Onsager's bound for 200 ions in an anisotropic harmonic trap

200 classical point ions move in three dimensions, each of charge q = 1. A pair at distance r has the energy qq′/r, and the trap gives each particle (x² + 2y² + 4z²)/2. Enclose the lowest energy E₀.

Bounds are rounded outwards (lower ones down, upper ones up), and the balanced spring constants down. Gaps come from the printed bounds.

Onsager's idea is to smear each charge over a ball of radius a. By Newton's theorem that can only lower the repulsions, and it adds the self-energy 3q²/(5a). The result is a charged fluid, whose energy is convex in its density, so it can't lie below the fluid's equilibrium.

The fluid. A uniform ellipsoid with charge Q = 200 cancels the trap if its semi-axes have the product 3Q/7 = 600/7 and its depolarizing factors are 1/7, 2/7 and 4/7. The semi-axes X, Y, Z = 7.71431, 4.56735, 2.43272 balance spring constants of 0.99999, 1.99999, 3.99999, just below the true ones, which keeps the bound valid. Its energy is 0.9Q² R_F(X², Y², Z²) = 36000 × 0.20817396 ≈ 7494.263, with Carlson's elliptic integral.

Smearing also raises a particle's trap energy by (7/10)qa². The two costs are least at a³ = (3/7)q, when the ball has the fluid's density, and then total 0.9q²/a. So a = 0.7539, and with the unrounded a each particle costs 1.19372. Subtracting 238.744 gives E₀ ≥ 7255.51.

The best of 69 numerical descents gives 7255.51 ≤ E₀ ≤ 7258.59. Smearing adds 22.74 to each of its second moments Σqx², which the table compares with the fluid's.
axis | fluid's edge | farthest particle | fluid's moment | crystal's | smeared crystal's
x | 7.71 | 7.11 | 2380 | 2358 | 2381
y | 4.57 | 4.07 | 834.4 | 811.9 | 834.6
z | 2.43 | 1.82 | 236.7 | 214.4 | 237.1

Overlapping balls account for 17.8% of the gap (uncertified, from unrounded values): 815 pairs within 1.51, the closest at 1.17. The rest is the smeared crystal's energy above the fluid's. Relative to the correlation energy, 235.7, by which the crystal undercuts the 7494.263 of the fluid, the gap is 1.3%. Other shapes, each at its best size, do no better:
smearing | lower bound | gap
hollow spheres | 7243.5 | 6.4%
Gaussian clouds | 7247.4 | 4.7%

By the virial theorem the trap holds a third of E₀, so in any ground state its energy is between 2418.50 and 2419.53.